Order of two Bloch levels at k = (1, 0, 0) in a base-centred orthorhombic lattice with space group Cmcm

A particle in the infinite continuum has H = −∇² + V, with

V = −6 C₁ − 2.5 C₂
C₁ = cos x cos y cos 2z
C₂ = sin 2y sin z

The coordinates are the phases bᵢ·r of the conventional cell's reciprocal basis, so ∇² = ∂x² + 1.5∂y² + 0.5∂z², with energies in units of ħ²b₁²/2m. Reciprocal vectors G = (h, j, l) have integer entries with h + j even, and |G|² = h² + 1.5j² + 0.5l².

At Bloch vector k = (1, 0, 0), sector A is even under (x, y, z) → (−x, y, z), (x, −y, z + π) and (x, y, −z + π). Sector B is even under (x, −y, z + π) and (x, y, −z + π), and odd under (−x, y, z). Bound their lowest levels, E_A and E_B, and Δ = E_B − E_A.

Bounds are rounded outwards (lower ones down, upper ones up). Percentages and bounds on Δ come from the printed numbers.

Term by term V ≥ −(6×1 + 2.5×1) = −8.5, and subdividing the cell proves V ≥ v = −7.38.

Sector A has symmetrized waves of kinetic energy 1, 1.5, 2, …, of which eleven are needed.

function | kinetic energy t | mean square
f₁ = cos x | 1 | 1/2
f₂ = sin y sin z | 2 | 1/4
f₃ = cos y cos 2z | 3.5 | 1/4
f₄ = sin y sin 3z | 6 | 1/4
f₅ = cos x cos 2y | 7 | 1/4
f₆ = cos 2x cos y cos 2z | 7.5 | 1/8
f₇ = cos x sin 2y sin z | 7.5 | 1/8
f₈ = cos x cos 4z | 9 | 1/4
f₉ = sin 3y sin z | 14 | 1/4
f₁₀ = cos x cos 2y cos 4z | 15 | 1/8
f₁₁ = sin 3y sin 3z | 18 | 1/4

C₁f₁ = (1/2) f₃ + (1/2) f₆
C₂f₁ = f₇
Vf₁ = −3 f₃ − 3 f₆ − 2.5 f₇
C₁f₃ = (1/4) f₁ + (1/4) f₅ + (1/4) f₈ + (1/4) f₁₀
C₂f₃ = −(1/4) f₂ + (1/4) f₄ − (1/4) f₉ + (1/4) f₁₁
Vf₃ = −1.5 f₁ + 0.625 f₂ − 0.625 f₄ − 1.5 f₅ − 1.5 f₈ + 0.625 f₉ − 1.5 f₁₀ − 0.625 f₁₁

So f₁ has energy θ = 1, and squared couplings (after normalization) w₃ = 3²/2 = 4.5, w₆ = 3²/4 = 2.25 and w₇ = 2.5²/4 = 1.5625. Orthogonal to f₁ and f₃, H ≥ t + v ≥ 1.5 − 7.38 = −5.88. So E = −5.89 is a lower bound if the Schur complement of H − E on f₁ and f₃ is nonnegative. Each other function lowers that by at most the product of its couplings over t + v − E, which leaves 1/2 × [[a, b], [b, c]], with
a = 6.89 − 3.8125/6.01 ≥ 6.255
c = 4.695 − 0.1953125/0.51 − 0.1953125/4.51 − 1.125/5.51 − 1.125/7.51 − 0.1953125/12.51 − 0.5625/13.51 − 0.1953125/16.51 ≥ 3.845
b = −1.5
As a > 0 and ac ≥ b², E_A ≥ −5.89. From above, f₁ + u f₃ has energy (1 − 3 u + 1.75 u²)/(1 + 0.5 u²), and u = 0.81 gives E_A ≤ −0.21.

Sector B starts at t = 1, 3, 5.5, …, of which 14 are needed.

function | t | mean square
g₁ = sin x | 1 | 1/2
g₂ = sin 2x sin y sin z | 6 | 1/8
g₃ = sin x cos 2y | 7 | 1/4
g₄ = sin 2x cos y cos 2z | 7.5 | 1/8
g₅ = sin x sin 2y sin z | 7.5 | 1/8
g₆ = sin 3x | 9 | 1/2
g₇ = sin x cos 4z | 9 | 1/4
g₈ = sin 2x sin y sin 3z | 10 | 1/8
g₉ = sin 3x cos 2y | 15 | 1/4
g₁₀ = sin x cos 2y cos 4z | 15 | 1/8
g₁₁ = sin 3x cos 4z | 17 | 1/4
g₁₂ = sin 2x sin 3y sin z | 18 | 1/8
g₁₃ = sin 2x sin 3y sin 3z | 22 | 1/8
g₁₄ = sin 3x cos 2y cos 4z | 23 | 1/8

C₁g₁ = (1/2) g₄
C₂g₁ = g₅
Vg₁ = −3 g₄ − 2.5 g₅
C₁g₄ = (1/8) g₁ + (1/8) g₃ + (1/8) g₆ + (1/8) g₇ + (1/8) g₉ + (1/8) g₁₀ + (1/8) g₁₁ + (1/8) g₁₄
C₂g₄ = −(1/4) g₂ + (1/4) g₈ − (1/4) g₁₂ + (1/4) g₁₃
Vg₄ = −0.75 g₁ + 0.625 g₂ − 0.75 g₃ − 0.75 g₆ − 0.75 g₇ − 0.625 g₈ − 0.75 g₉ − 0.75 g₁₀ − 0.75 g₁₁ + 0.625 g₁₂ − 0.625 g₁₃ − 0.75 g₁₄

Here θ = 1, and w₄ = 3²/4 = 2.25 and w₅ = 2.5²/4 = 1.5625. Keeping g₁ and g₄, with E = −4.39 below 3 − 7.38:
a = 5.39 − 1.5625/4.51 ≥ 5.043
c = 2.9725 − (25/256)/3.01 − 0.28125/4.01 − 0.84375/6.01 − (25/256)/7.01 − 0.421875/12.01 − 0.28125/14.01 − (25/256)/15.01 − (25/256)/19.01 − 0.140625/20.01 ≥ 2.641
b = −0.75
As a > 0 and ac ≥ b², E_B ≥ −4.39. From above, g₁ + u g₄ has energy (1 − 1.5 u + 1.875 u²)/(1 + 0.25 u²), and u = 0.44 gives E_B ≤ 0.68.

So far −4.18 ≤ Δ ≤ 6.57, which leaves the order open. Now let P project on a sector's n functions of least kinetic energy, listed above or not. Ritz's upper bound ignores the rest. Schur's lower bound keeps the couplings to them, but lowers V to −7.38 among them. Aronszajn's lowers W = V + 7.38 ≥ 0 to WP(PWP)⁻¹PW, and also bounds the second level, which Temple's inequality needs.

sector | n | Ritz (upper) | Schur | Aronszajn | Temple | (upper − best lower)/splitting | time
A | 1 | 1.00 | −5.89 | −5.89 | no bound | 451% | 4 ms
A | 3 | 0.84 | −5.13 | −4.53 | no bound | 352% | 3 ms
A | 8 | −0.41 | −2.45 | −1.95 | no bound | 101% | 3 ms
A | 18 | −1.03 | −1.26 | −1.23 | −6.41 | 13% | 4 ms
A | 40 | −1.149 | −1.165 | −1.164 | −1.700 | 0.98% | 7 ms
A | 90 | −1.16026 | −1.16051 | −1.16050 | −1.17646 | 0.016% | 16 ms
A | 201 | −1.16046252 | −1.16046281 | −1.16046281 | −1.16050070 | 1.9×10⁻⁵% | 58 ms
B | 1 | 1.00 | −4.39 | −4.39 | no bound | 353% | 6 ms
B | 3 | 1.00 | −1.54 | −1.40 | no bound | 157% | 6 ms
B | 7 | 0.43 | 0.15 | 0.25 | −0.41 | 12% | 4 ms
B | 16 | 0.389 | 0.354 | 0.357 | 0.131 | 2.1% | 6 ms
B | 36 | 0.3683 | 0.3666 | 0.3667 | 0.3458 | 0.10% | 7 ms
B | 83 | 0.367122 | 0.367080 | 0.367080 | 0.366050 | 0.0027% | 18 ms
B | 186 | 0.36708661 | 0.36708657 | 0.36708657 | 0.36708494 | 2.6×10⁻⁶% | 65 ms

Hence 1.52754909 ≤ Δ ≤ 1.52754942, and A is lower. Among all the levels at this k (uncertified), E_A is band 1 and E_B is band 5.

First-order perturbation theory gives Δ = 0, missing the splitting. Second order gives 1 − 4.5/2.5 − 3.8125/6.5 ≈ −1.387 for A, which is provably too low, by about 15% of |Δ|. For B it gives 1 − 3.8125/6.5 ≈ 0.413, which is provably too high, by about 3.0% of |Δ|.

Against E_B ≈ 0.3671, at n = 7 the Ritz value, 0.4245, is 0.0574 too high and the Schur bound, 0.1533, is 0.2138 too low. The omitted part of the state has mean kinetic energy 12 and mean potential −1.4 (uncertified), where the bound assumes −7.38. Giving every omitted function the least of their kinetic energies, 9, makes the Schur bound −0.3054, which multiplies its error by 3.1. Using the floor −8.5 instead makes the Schur bound −0.2725, which multiplies its error by 3.0.